Weighted clusters for the spin-1/2 Heisenberg model on the star lattice, J = (1, 0.2)

Spins 1/2 sit on the infinite star lattice (3.12²). Its 2D cell has six sites (A1 to A6), and A6(0,−1) is A6 shifted by (0,−1) cells. Each cell's nine bonds form two symmetry classes:
class 1, J₁ = 1: A1–A2, A1–A3, A2–A3, A4–A5, A4–A6, A5–A6 (making triangles)
class 2, J₂ = 0.2: A1–A6(0,−1), A2–A4, A3–A5(−1,0) (making dimers)
H = Σ J Sᵢ·Sⱼ counts each bond once, with ħ = 1. Bound the ground-state energy per site, e.

Bounds are rounded outwards (lower ones down, upper ones up), and a tiny safety margin can shift even round values. Unless stated otherwise, gaps and percentages come from the printed numbers.

Let c₁, c₂ be the means of ⟨S·S⟩ over each class. Then e = c₁ + 0.1 c₂. Adding angular momenta shows 2c₁ + c₂ ≥ −5/4 on a three-arm star (A1, A2, A3, A6(0,−1)) and 3c₁ ≥ −3/4 on a triangle (A1, A2, A3). Multiplying by 0.1 and 4/15 and summing gives e ≥ −0.3250.

Any state bounds e from above. These repeat a unit along the given cell vectors, perhaps with commuting or disjoint gates on top, so that interval arithmetic can evaluate them on the infinite lattice.
optimized unit | repeated by | e ≤
six unentangled spins | (1,0) (0,1) | −0.15 + 10⁻⁶
six spins with 9 commuting gates exp(−iθSᶻSᶻ), one a bond, in local axes | (1,0) (0,1) | −0.2635
one 12-site cluster | (1,0) (1,−2) | −0.2758
one 6-site cluster joined by one 4-site gate | (1,0) (0,1) | −0.2763

For Anderson's cluster bound, spread one cell's total couplings, 6 for c₁ and 0.6 for c₂, over the matching terms in a cluster, to make an operator W. Averaged over its symmetry copies, ⟨W⟩ = 6e in the ground state, so e ≥ λ/6 for its lowest eigenvalue λ. The weights can be tuned, and other terms added with weights that cancel over equivalent places, since neither changes that average. These are six of 44 clusters tried with tuned weights, each the best trade-off of bound and simplicity in its size range, except V, picked as a weaker contrast:
I, A1 with its three neighbours: A1, A6(0,−1), A2, A3
II, A1 with its three neighbours and four further sites: A1, A6(0,−1), A2, A3, A4(0,−1), A5(0,−1), A4, A5(−1,0)
III, A1 with its three neighbours and six further sites: A1, A6(0,−1), A2, A3, A4, A5(−1,0), A5, A4(−1,0), A6, A6(−1,0)
IV, a class-1 triangle with its three neighbours and six further sites: A1, A2, A3, A4, A5(−1,0), A6(0,−1), A5, A6, A4(−1,0), A4(0,−1), A5(0,−1), A6(−1,0)
V, a dodecagon: A1, A2, A4, A5, A3(1,0), A1(1,0), A6(1,−1), A4(1,−1), A2(1,−1), A3(1,−1), A5(0,−1), A6(0,−1)
VI, A1 with its three neighbours and ten further sites: A1, A6(0,−1), A2, A3, A4(0,−1), A5(0,−1), A4, A5(−1,0), A5, A4(−1,0), A6, A6(−1,0), A2(0,−1), A3(1,−1)

The table has certified lower bounds on e, with the number of free weights in brackets. The gap is from a row's best bound to the best trial state's energy, relative to that energy's magnitude, 0.2763.
cluster | sites | bonds by class | equal weights | tuned weights | added pair terms | added four-site terms | gap | seconds
I | 4 | 3+1 | −0.3251 | −0.2939 (1) | none free | none free | 6.4% | <0.1
II | 8 | 6+3 | −0.2961 | −0.2866 (4) | −0.2847 (8) | −0.2842 (31) | 2.9% | 0.1
III | 10 | 9+3 | −0.2981 | −0.2839 (5) | −0.2835 (14) | −0.2830 (116) | 2.4% | 0.8
IV | 12 | 12+3 | −0.3001 | −0.2833 (2) | −0.2833 (3) | −0.2830 (11) | 2.4% | 0.5
V | 12 | 6+6 | −0.7510 | none free | none free | none free | 172% | <0.1
VI | 14 | 12+5 | −0.2935 | −0.2826 (8) | −0.2821 (32) | not run | 2.1% | 3
On VI, tuned weights close 63% of the gap from −0.2935 and added pair terms 2.9%. The 10 sites of III beat the 12 of V by 0.468.

Number the sites of VI from 1 to 14. Each row's terms share its weight evenly.
for | terms | equal weight | mean in a ground state of that W | tuned weight
c₁ | 1–3, 1–4 | 1 | −0.295 | 2.119
c₁ | 2–5, 2–6 | 1 | −0.295 | 0.798
c₁ | 3–4 | 0.5 | −0.133 | 1.05
c₁ | 5–6 | 0.5 | −0.133 | 0.355
c₁ | 7–9, 8–10 | 1 | 0.000 | 0.59
c₁ | 7–11, 8–12 | 1 | 0.000 | 0.591
c₁ | 9–11, 10–12 | 1 | −0.750 | 0.497
c₂ | 1–2 | 0.12 | −0.289 | 0.202
c₂ | 3–7, 4–8 | 0.24 | −0.525 | 0.361
c₂ | 5–13, 6–14 | 0.24 | −0.525 | 0.037
Equal weights let c₁ be −0.750 on 9–11 but 0.000 on the equivalent 7–11. Tuning gives these two terms the weights 0.25 and 0.30, and both means become −0.247 in a mixture of the tuned W's lowest states. For total Sᶻ = 0, 1, 2, 3, 4, W's lowest levels are −1.6954, −1.6949, −1.6886, −1.6157, −1.2018, and no other sector goes below the least of them. With these rounded weights, interval Cholesky factorization proves W ≥ −1.6955, so e ≥ −0.2826.

That optimum still tells apart operators that the lattice makes equivalent. Added terms equalize the sets (a) and (b) in turn, each the best of up to four tried, using ten of the 24 further free weights.
set | added terms | mean just before its turn | weight
(a) | S·S on 1–5, 1–6 | 0.049 | 0.069
(a) | S·S on 1–7, 1–8 | 0.058 | −0.026
(a) | S·S on 2–3, 2–4 | 0.053 | −0.017
(a) | S·S on 2–13, 2–14 | 0.091 | 0.054
(a) | S·S on 3–8, 4–7 | 0.053 | −0.076
(a) | S·S on 3–9, 4–10 | 0.052 | 0.014
(a) | S·S on 3–11, 4–12 | 0.052 | 0.011
(a) | S·S on 5–14, 6–13 | 0.017 | −0.029
(b) | S·S on 1–13, 1–14 | −0.052 | 0.045
(b) | S·S on 2–7, 2–8 | −0.058 | −0.004
(b) | S·S on 7–8 | −0.072 | −0.033
(b) | S·S on 13–14 | −0.226 | −0.008
The ten earlier weights are now 2.15, 0.927, 1.042, 0.392, 0.526, 0.525, 0.438, 0.235, 0.312, 0.053. With this rounding, W ≥ −1.6928, so e ≥ −0.2822, a gain of 0.0004. With unrounded weights, the two steps bring 59% and 41% of the gain. The table's −0.2821 comes from a separate certificate, with all 32 free weights tuned to seven decimals.

The best lower bound is the table's entry for VI with added pair terms, whose certificate isn't printed. So −0.2821 ≤ e ≤ −0.2763, which is 0.1263 to 0.1321 below the unentangled state's −0.15. Diagonalizing 18 sites with periods (1,1) (1,−2) gives an uncertified −0.2804.
uncertified mean | optimum of cluster VI | best trial state | difference × coefficient in e
c₁ | −0.2471 | −0.2486 | −0.0015
c₂ | −0.3489 | −0.2781 | 0.0071
The last column adds up to 0.0056, which differs from cluster VI's gap of 0.0058 owing to rounding.

Retuning cluster IV, without added terms, at other values of J₂ gives these bounds, beside its uncertified means:
J₂ | e ≥ | c₁ | c₂
−0.4 | −0.2914 | −0.25 | 0.22
−0.2 | −0.2702 | −0.25 | 0.21
0 | −0.2501 | −0.25 | −0.004
0.4 | −0.3229 | −0.24 | −0.43
0.6 | −0.3685 | −0.22 | −0.48
1 | −0.4757 | −0.18 | −0.58
Used as a trial state at another J₂, the original ground state has energy e + (0.5 c₂)(J₂ − 0.2), which can't be below that row's bound. Since e ≤ −0.2763, J₂ = 0.6 gives c₂ ≥ (−0.3685 + 0.2763)/0.2 ≥ −0.461 and J₂ = 0 gives c₂ ≤ (−0.2501 + 0.2763)/(−0.1) ≤ −0.262.